Bottom of the lowest band, from local energies, in a hexagonal lattice with space group P6/mmm

A particle in the infinite continuum has H = −∇² + V, where

V = −0.4 C₁ + 0.3 C₂
C₁ = cos z
C₂ = [cos x + cos y + cos(x − y)] cos z

The coordinates are the phases bᵢ·r of the cell's reciprocal basis, so ∇² = ∂x² + ∂x∂y + ∂y² + 1.5∂z², with energies in units of ħ²b₁²/2m. Reciprocal vectors G = (h, j, l) have integer entries, and |G|² = h² + hj + j² + 1.5l². Bound the least energy E₀, which is measured from V's mean.

Bounds are rounded outwards (lower ones down, upper ones up). Percentages come from the printed numbers.

Term by term V ≥ −(0.4×1 + 0.3×3) = −1.3, and subdividing the cell proves V ≥ v = −0.851. To improve on E₀ ≥ −0.851, write H = (∇ + ∇S)†·(∇ + ∇S) + ε, with S real and periodic. Here ε = V + ∇²S − |∇S|² is the local energy of exp(−S). The first term is nonnegative and annihilates exp(−S), so min ε ≤ E₀ ≤ max ε (Barta).

Build S from C₁ and C₂. Each symmetrized wave C below has −∇²C = tC, so its coefficient in ∇Cᵢ·∇Cⱼ is that in CᵢCⱼ times (tᵢ + tⱼ − t)/2.

wave | t | size at most
C₁ | 1.5 | 1
C₂ | 2.5 | 3
C₃ = cos x + cos y + cos(x − y) | 1 | 3
C₄ = cos(2x − y) + cos(x − 2y) + cos(x + y) | 3 | 3
C₅ = cos 2x + cos 2y + cos(2x − 2y) | 4 | 3
C₆ = cos 2z | 6 | 1
C₇ = [cos x + cos y + cos(x − y)] cos 2z | 7 | 3
C₈ = [cos(2x − y) + cos(x − 2y) + cos(x + y)] cos 2z | 9 | 3
C₉ = [cos 2x + cos 2y + cos(2x − 2y)] cos 2z | 10 | 3

C₁² = 1/2 + (1/2) C₆, so |∇C₁|² = 3/4 − (3/4) C₆
C₁C₂ = (1/2) C₃ + (1/2) C₇, so ∇C₁·∇C₂ = (3/4) C₃ − (3/4) C₇
C₂² = 3/4 + (1/2) C₃ + (1/2) C₄ + (1/4) C₅ + (3/4) C₆ + (1/2) C₇ + (1/2) C₈ + (1/4) C₉, so |∇C₂|² = 15/8 + C₃ + (1/2) C₄ + (1/8) C₅ − (3/8) C₆ − (1/2) C₇ − C₈ − (5/8) C₉

For S = s₁C₁ + s₂C₂, ε has mean −0.75 s₁² − 1.875 s₂², and its terms include C₁ times −0.4 − 1.5 s₁ and C₂ times 0.3 − 2.5 s₂.

The coefficients −4/15 and 0.12 would make ∇²S cancel V. Tuned for a term-by-term estimate, S = −0.14 C₁ + 0.12 C₂ gives
ε = −0.0417 − 0.19 C₁ + 0.0108 C₃ − 0.0072 C₄ − 0.0018 C₅ + 0.0201 C₆ − 0.018 C₇ + 0.0144 C₈ + 0.009 C₉.
The waves add up to at most 0.39370 in size, so E₀ ≥ −0.4354.

Tuned for the true minimum, S = −0.16 C₁ + 0.12 C₂ gives
ε = −0.0462 − 0.16 C₁ + 0.0144 C₃ − 0.0072 C₄ − 0.0018 C₅ + 0.0246 C₆ − 0.0216 C₇ + 0.0144 C₈ + 0.009 C₉.
At (0, π/2, 0), ε ≈ −0.2032, and subdivision proves −0.2104 ≤ ε ≤ 0.161 everywhere.

Since min ε is concave in S, it can be maximized numerically, and then proved by subdivision. The listed waves join S in order of their terms' sizes in the last ε above. The shortfall is measured from the upper end of −0.080561 ≤ E₀ ≤ −0.080560, which Ritz's method and a Schur complement give in 864 fully symmetric functions (the ground state is positive, so it has that symmetry).

waves in S | rounded coefficients of C₁, C₂ | E₀ ≥ | relative shortfall | time
C₁ and C₂ | −0.16, 0.12 | −0.2098 | 160% | 60 ms
+ C₃, C₇ | −0.20, 0.11 | −0.1574 | 95% | 0.1 s
+ C₆, C₈, C₉ | −0.24, 0.12 | −0.1075 | 33% | 0.7 s
+ C₄, C₅ | −0.26, 0.11 | −0.0961 | 19% | 1.5 s
+ 9 more from the previous row's ε | −0.27, 0.12 | −0.0826 | 2.5% | 0.7 s
+ 18 more from the previous row's ε | −0.27, 0.12 | −0.08069 | 0.16% | 1.2 s

Add one wave to C₁ and C₂ and optimize again, for six of the seven others. C₃ with a rounded coefficient of 0.043 gives E₀ ≥ −0.1609 (removing 38% of the shortfall), C₄ with −0.0042 gives −0.1797 (23%), C₆ with 0.016 gives −0.1611 (38%), C₇ with −0.0066 gives −0.1653 (34%), C₈ with 0.0017 gives −0.1790 (24%) and C₉ with −0.0013 gives −0.1983 (8.9%).

Second-order perturbation theory gives −0.4²×(1/2)/1.5 − 0.3²×(3/4)/2.5 ≈ −0.080333, which is provably too high, by about 0.28% of |E₀|.